A lower bound worked in full for HOS⁺ with O–H at 2 Å, (4e, 4o)

The model geometry is Cs, with these bond lengths in Å: S–O 1.54; O–H 0.99. Angle: H–O–S 116°. From there O–H is set to 2 Å, the pieces moving rigidly. H is the Coulomb Hamiltonian of 4 electrons in the 4 natural orbitals of a ¹A′ CASSCF/cc-pVDZ solution, with 10 inner orbitals (8 a′, 2 a″) kept full.

Orbitals (Cs labels; main atomic weights):
1 (a′): on S; S 3s 59%, S 3p 36%
2 (a′): σ(O–H); O 2p 54%, H 1s 37%
3 (a′): σ*(O–H); H 1s 61%, O 2p 30%
4 (a″): π*(S–O); S 3p 63%, O 2p 13%, non-valence 24%

With E_pq = Σ_σ a†_pσ a_qσ, and leaving out the constant energy of the nuclei and inner orbitals, H = Σ h_pq E_pq + ½ Σ (pq|rs)(E_pq E_rs − δ_qr E_ps). The integrals below, rounded to whole millihartrees (mEh), define this finite model, whose lower bounds say nothing about the continuum. Those not related to them by permutation symmetry are zero.
h₁₁ = −2112, h₂₂ = −1666, h₃₃ = −1454, h₄₄ = −1662, h₁₂ = −23, h₁₃ = −12, h₂₃ = −249
(11|11) = 581, (22|22) = 467, (33|33) = 500, (44|44) = 566, (11|22) = 274, (11|33) = 241, (11|44) = 543, (22|33) = 466, (22|44) = 282, (33|44) = 248
(12|12) = 23, (13|13) = 13, (14|14) = 121, (23|23) = 205, (24|24) = 6, (34|34) = 4
(11|12) = −52, (11|13) = −28, (11|23) = 74, (12|13) = 16, (12|22) = 34, (12|23) = 19, (12|33) = 31, (12|44) = −37, (13|22) = 24, (13|23) = 22, (13|33) = 20, (13|44) = −18, (14|24) = −16, (14|34) = −9, (22|23) = 57, (23|33) = −10, (23|44) = 82, (24|34) = 5

Enclose its lowest singlet energy E by a trial state and a certificate short enough to check.

Energy bounds are rounded outwards (lower ones down, upper ones up), and floors on eigenvalues and the certificate's constant are rounded down. Gaps come from the printed energies.

The determinant Φ with occupations |2200⟩ has E₀ = 2h₁₁ + 2h₂₂ + (11|11) + (22|22) + 4(11|22) − 2(12|12) = −5458. These orthogonal functions have its spin:
E₃₂²Φ/2, with coupling to Φ (23|23) = 205, lies −2h₂₂ + 2h₃₃ − (22|22) + (33|33) − 4(11|22) + 4(11|33) + 2(12|12) − 2(13|13) = 345 above it
E₄₁²Φ/2, with coupling to Φ (14|14) = 121, lies −2h₁₁ + 2h₄₄ − (11|11) + (44|44) − 4(11|22) + 4(22|44) + 2(12|12) − 2(24|24) = 951 above it
E₃₁²E₄₂²Φ/4, with coupling to Φ 0
On Φ and these, H − E₀ has the lower triangle [0; 205, 345; 121, 0, 951; 0, 121, 205, 1276]. The coefficients 1, −0.47, −0.13, 0.06 give E ≤ −5458 − 137.3064/1.2414 ≤ −5568.60. Full CI, which is numerically exact, gives E ≤ −5569.909, so the correlation energy E₀ − E is 111.909 mEh.

On 4 electrons, H is a sum over pairs of K = (h + h′)/3 + v, where h and h′ act on the pair's two electrons and v is their repulsion. A singlet has on average 3 singlet and 3 triplet pairs. Each costs at least K's lowest eigenvalue for its spin (the D condition). The normalized pair 11 has 2×(−2112)/3 + 581 = −827.0, and 12 has (−2112 − 1666)/3 + 274 ± 23. Here are K's blocks, as rounded lower triangles, each with a floor on its eigenvalues that was proved by exact elimination.
Singlet 11, 12, 13, 22, 23, 33, 44: [−827.0; −84.4, −962.3; −45.3, 7.0, −934.7; 23.0, 37.2, 26.9, −643.7; 22.6, 39.0, 45.3, −36.8, −369.0; 13.0, 31.1, 22.6, 205.0, −131.5, −469.3; 121.0, −22.6, −12.7, 6.0, 7.1, 4.0, −542.0] ≥ −1021.2
Singlet 14, 24, 34: [−594.0; −60.7, −821.3; −31.0, 4.0, −786.7] ≥ −836.8
Triplet 12, 13, 23: [−1008.3; −25.0, −960.7; −1.0, 1.3, −779.0] ≥ −1019.1
Triplet 14, 24, 34: [−836.0; −28.7, −833.3; −13.0, −6.0, −794.7] ≥ −866.0
So E ≥ −3×1021.2 − 3×1019.1 = −6120.9, a gap of 492% of the correlation energy.

Holes give the Q condition. The full shell has the Fock elements F₁₁ = −2112 + 581 + 2×274 − 23 + 2×241 − 13 + 2×543 − 121 = 428, F₂₂ = −1666 + 467 + 2×274 − 23 + 2×466 − 205 + 2×282 − 6 = 611, F₃₃ = −1454 + 500 + 2×241 − 13 + 2×466 − 205 + 2×248 − 4 = 734, F₄₄ = −1662 + 566 + 2×543 − 121 + 2×282 − 6 + 2×248 − 4 = 919, F₁₂ = −59, F₁₃ = −18 and F₂₃ = 89, and the energy tr(h + F) = −4202. Its 4 holes have −F for h and the same repulsion, and form 3 singlet and 3 triplet pairs.
Singlet 11, 12, 13, 22, 23, 33, 44: [295.7; −45.7, −49.3; −31.1, 60.3, −133.3; 23.0, 75.9, 26.9, 59.7; 22.6, 49.0, 72.7, 38.7, 222.7; 13.0, 31.1, 36.8, 205.0, −56.1, 10.7; 121.0, −22.6, −12.7, 6.0, 7.1, 4.0, −46.7] ≥ −204.1
Singlet 14, 24, 34: [215.0; −33.3, −222.0; −21.0, 57.3, −299.0] ≥ −329.6
Triplet 12, 13, 23: [−95.3; 28.3, −159.3; −11.0, 28.7, −187.3] ≥ −210.6
Triplet 14, 24, 34: [−27.0; −1.3, −234.0; −3.0, 47.3, −307.0] ≥ −330.3
So E ≥ −4202 − 3×329.6 − 3×330.3 = −6181.7, a gap of 547%.

Subtracting squares first does better. Let γ_pq = ⟨E_pq⟩ and Γ_pq,rs = Σ_στ ⟨a†_pσ a†_qτ a_sτ a_rσ⟩ = Γ_qp,sr = Γ_rs,pq in a real state, so that ⟨H⟩ = Σ h_pq γ_pq + ½ Σ (pr|qs) Γ_pq,rs. ‖B‖² is ⟨B†B⟩ summed over any spin components, P†_pq = a†_p↑a†_q↓ + a†_q↑a†_p↓ (one term if p = q), T†_pq creates a normalized triplet pair, and σ_pq = a†_p σ a_q with Pauli's matrices.
s₁ = ‖P†₂₂ + 0.6P†₂₃ + 0.45P†₃₃ + 0.25P†₁₃‖² = 2.0475 − 0.0625γ₁₁ − 1.36γ₂₂ − 0.625γ₃₃ − 0.3γ₁₂ − 0.225γ₁₃ − 1.74γ₂₃ + 0.0625Γ₁₃,₁₃ + 0.0625Γ₁₃,₃₁ + 0.5Γ₂₂,₂₂ + 0.36Γ₂₃,₂₃ + 0.36Γ₂₃,₃₂ + 0.10125Γ₃₃,₃₃ + 0.5Γ₁₃,₂₂ + 0.3Γ₁₃,₂₃ + 0.3Γ₁₃,₃₂ + 0.225Γ₁₃,₃₃ + 1.2Γ₂₂,₂₃ + 0.45Γ₂₂,₃₃ + 0.54Γ₂₃,₃₃
s₂ = ‖P†₂₂ + 0.49P†₃₃ + 0.25P†₁₂‖² = 1.3651 − 0.0625γ₁₁ − 1.0625γ₂₂ − 0.2401γ₃₃ − 0.5γ₁₂ + 0.0625Γ₁₂,₁₂ + 0.0625Γ₁₂,₂₁ + 0.5Γ₂₂,₂₂ + 0.12005Γ₃₃,₃₃ + 0.5Γ₁₂,₂₂ + 0.245Γ₁₂,₃₃ + 0.49Γ₂₂,₃₃
s₃ = ‖T†₁₄‖² = 3 − 1.5γ₁₁ − 1.5γ₄₄ + 0.5Γ₁₄,₁₄ − 0.5Γ₁₄,₄₁
s₄ = ‖P†₁₁ + 0.16P†₄₄ + 0.05P†₂₂ + 0.04P†₃₃‖² = 1.0297 − γ₁₁ − 0.0025γ₂₂ − 0.0016γ₃₃ − 0.0256γ₄₄ + 0.5Γ₁₁,₁₁ + 0.00125Γ₂₂,₂₂ + 0.0008Γ₃₃,₃₃ + 0.0128Γ₄₄,₄₄ + 0.05Γ₁₁,₂₂ + 0.04Γ₁₁,₃₃ + 0.16Γ₁₁,₄₄ + 0.002Γ₂₂,₃₃ + 0.008Γ₂₂,₄₄ + 0.0064Γ₃₃,₄₄
s₅ = ‖σ₁₁ + 0.56σ₁₂ + 0.43σ₁₃‖² = 3γ₁₁ + 0.9408γ₂₂ + 0.5547γ₃₃ + 3.36γ₁₂ + 2.58γ₁₃ + 1.4448γ₂₃ − 3Γ₁₁,₁₁ − 0.6272Γ₁₂,₁₂ − 0.3136Γ₁₂,₂₁ − 0.3698Γ₁₃,₁₃ − 0.1849Γ₁₃,₃₁ − 3.36Γ₁₁,₁₂ − 2.58Γ₁₁,₁₃ − 0.9632Γ₁₂,₁₃ − 0.4816Γ₁₂,₃₁
s₆ = ‖P†₁₂ + 0.91P†₂₃ + 0.88P†₁₃‖² = 5.205 − 1.7744γ₁₁ − 1.8281γ₂₂ − 1.6025γ₃₃ − 1.6016γ₁₂ − 1.82γ₁₃ − 1.76γ₂₃ + Γ₁₂,₁₂ + Γ₁₂,₂₁ + 0.7744Γ₁₃,₁₃ + 0.7744Γ₁₃,₃₁ + 0.8281Γ₂₃,₂₃ + 0.8281Γ₂₃,₃₂ + 1.76Γ₁₂,₁₃ + 1.82Γ₁₂,₂₃ + 1.76Γ₁₂,₃₁ + 1.82Γ₁₂,₃₂ + 1.6016Γ₁₃,₂₃ + 1.6016Γ₁₃,₃₂
s₇ = ‖σ₁₃ − 0.4σ₁₁ − 0.05σ₁₂‖² = 0.48γ₁₁ + 0.0075γ₂₂ + 3γ₃₃ + 0.12γ₁₂ − 2.4γ₁₃ − 0.3γ₂₃ − 0.48Γ₁₁,₁₁ − 0.005Γ₁₂,₁₂ − 0.0025Γ₁₂,₂₁ − 2Γ₁₃,₁₃ − Γ₁₃,₃₁ − 0.12Γ₁₁,₁₂ + 2.4Γ₁₁,₁₃ + 0.2Γ₁₂,₁₃ + 0.1Γ₁₂,₃₁
s₈ = ‖P†₂₃ − 0.6P†₂₂ + 0.49P†₁₃ − 0.28P†₃₃‖² = 2.9186 − 0.2401γ₁₁ − 1.36γ₂₂ − 1.3185γ₃₃ − 0.98γ₁₂ + 0.2744γ₁₃ + 1.76γ₂₃ + 0.2401Γ₁₃,₁₃ + 0.2401Γ₁₃,₃₁ + 0.18Γ₂₂,₂₂ + Γ₂₃,₂₃ + Γ₂₃,₃₂ + 0.0392Γ₃₃,₃₃ − 0.588Γ₁₃,₂₂ + 0.98Γ₁₃,₂₃ + 0.98Γ₁₃,₃₂ − 0.2744Γ₁₃,₃₃ − 1.2Γ₂₂,₂₃ + 0.168Γ₂₂,₃₃ − 0.56Γ₂₃,₃₃

In ⟨H⟩ − 73s₁ − 97.4s₂ − 103.7s₃ − 481s₄ − 32s₅ − 25s₆ − 9.9s₇ − 13s₈, these coefficients change:
constant: −2.0475×73 − 1.3651×97.4 − 3×103.7 − 1.0297×481 − 5.205×25 − 2.9186×13 ≥ −1256.89
γ₁₁: −2112 + 0.0625×73 + 0.0625×97.4 + 1.5×103.7 + 481 − 3×32 + 1.7744×25 − 0.48×9.9 + 0.2401×13 ≈ −1518.07
γ₂₂: −1666 + 1.36×73 + 1.0625×97.4 + 0.0025×481 − 0.9408×32 + 1.8281×25 − 0.0075×9.9 + 1.36×13 ≈ −1428.83
γ₃₃: −1454 + 0.625×73 + 0.2401×97.4 + 0.0016×481 − 0.5547×32 + 1.6025×25 − 3×9.9 + 1.3185×13 ≈ −1374.47
γ₄₄: −1662 + 1.5×103.7 + 0.0256×481 ≈ −1494.14
γ₁₂: −46 + 0.3×73 + 0.5×97.4 − 3.36×32 + 1.6016×25 − 0.12×9.9 + 0.98×13 ≈ −31.33
γ₁₃: −24 + 0.225×73 − 2.58×32 + 1.82×25 + 2.4×9.9 − 0.2744×13 ≈ −24.44
γ₂₃: −498 + 1.74×73 − 1.4448×32 + 1.76×25 + 0.3×9.9 − 1.76×13 ≈ −393.12
Γ₁₁,₁₁: 290.5 − 0.5×481 + 3×32 + 0.48×9.9 ≈ 150.75
Γ₁₂,₁₂: 274 − 0.0625×97.4 + 0.6272×32 − 25 + 0.005×9.9 ≈ 263.03
Γ₁₂,₂₁: 23 − 0.0625×97.4 + 0.3136×32 − 25 + 0.0025×9.9 ≈ 1.97
Γ₁₃,₁₃: 241 − 0.0625×73 + 0.3698×32 − 0.7744×25 + 2×9.9 − 0.2401×13 ≈ 245.59
Γ₁₃,₃₁: 13 − 0.0625×73 + 0.1849×32 − 0.7744×25 + 9.9 − 0.2401×13 ≈ 1.77
Γ₁₄,₁₄: 543 − 0.5×103.7 = 491.15
Γ₁₄,₄₁: 121 + 0.5×103.7 = 172.85
Γ₂₂,₂₂: 233.5 − 0.5×73 − 0.5×97.4 − 0.00125×481 − 0.18×13 ≈ 145.36
Γ₂₃,₂₃: 466 − 0.36×73 − 0.8281×25 − 13 ≈ 406.02
Γ₂₃,₃₂: 205 − 0.36×73 − 0.8281×25 − 13 ≈ 145.02
Γ₃₃,₃₃: 250 − 0.10125×73 − 0.12005×97.4 − 0.0008×481 − 0.0392×13 ≈ 230.02
Γ₄₄,₄₄: 283 − 0.0128×481 ≈ 276.84
Γ₁₁,₁₂: −104 + 3.36×32 + 0.12×9.9 ≈ 4.71
Γ₁₁,₁₃: −56 + 2.58×32 − 2.4×9.9 = 2.8
Γ₁₁,₂₂: 23 − 0.05×481 = −1.05
Γ₁₁,₃₃: 13 − 0.04×481 = −6.24
Γ₁₁,₄₄: 121 − 0.16×481 = 44.04
Γ₁₂,₁₃: 148 + 0.9632×32 − 1.76×25 − 0.2×9.9 ≈ 132.84
Γ₁₂,₂₂: 68 − 0.5×97.4 = 19.3
Γ₁₂,₂₃: 38 − 1.82×25 = −7.5
Γ₁₂,₃₁: 32 + 0.4816×32 − 1.76×25 − 0.1×9.9 ≈ 2.42
Γ₁₂,₃₂: 48 − 1.82×25 = 2.5
Γ₁₂,₃₃: 44 − 0.245×97.4 ≈ 20.14
Γ₁₃,₂₂: 38 − 0.5×73 + 0.588×13 ≈ 9.14
Γ₁₃,₂₃: 62 − 0.3×73 − 1.6016×25 − 0.98×13 = −12.68
Γ₁₃,₃₂: 44 − 0.3×73 − 1.6016×25 − 0.98×13 = −30.68
Γ₁₃,₃₃: 40 − 0.225×73 + 0.2744×13 ≈ 27.14
Γ₂₂,₂₃: 114 − 1.2×73 + 1.2×13 = 42
Γ₂₂,₃₃: 205 − 0.45×73 − 0.49×97.4 − 0.002×481 − 0.168×13 ≈ 121.28
Γ₂₂,₄₄: 6 − 0.008×481 ≈ 2.15
Γ₂₃,₃₃: −20 − 0.54×73 + 0.56×13 = −52.14
Γ₃₃,₄₄: 4 − 0.0064×481 ≈ 0.92
Sharing each, unrounded, among its equal moments gives new integrals, and a new K.
Singlet 11, 12, 13, 22, 23, 33, 44: [−710.54; −4.06, −717.29; −3.78, 2.11, −716.82; −1.05, 6.26, 6.47, −661.83; 22.63, −6.57, −26.90, −62.96, −383.40; −6.24, 14.24, 13.43, 121.28, −129.53, −456.27; 44.04, −22.63, −12.73, 2.15, 7.07, 0.92, −442.40] ≥ −720.21
Singlet 14, 24, 34: [−340.07; −58.22, −686.32; −31.07, 21.48, −704.20] ≥ −718.68
Triplet 12, 13, 23: [−721.24; −0.31, −720.36; −0.93, 3.78, −673.43] ≥ −721.35
Triplet 14, 24, 34: [−685.77; −26.22, −698.32; −13.07, 11.48, −712.20] ≥ −719.49
So E ≥ −1256.89 − 3×720.21 − 3×721.35 = −5581.57, a gap of 10%, and with the short trial state −5581.57 ≤ E ≤ −5568.60.

What each square buys, with the weights optimized afresh each time:
square | E ≥ with those up to it | E ≥ with all but it
s₁ | −6027 | −5653.5
s₂ | −5953 | −5624.1
s₃ | −5924 | −5648.6
s₄ | −5793 | −5915
s₅ | −5656.5 | −5793
s₆ | −5600.1 | −5635.3
s₇ | −5591.0 | −5600.1
s₈ | −5580.6 | −5591.0

A semidefinite program over all squares of aa, a†a† and a†a (DQG) certifies −5570.114 (a gap of 0.18%, in 0.06 s). Adding T1 and T2′, the sums of two squares of cubic operators whose three-electron terms cancel, gives −5569.910 (exact but for rounding).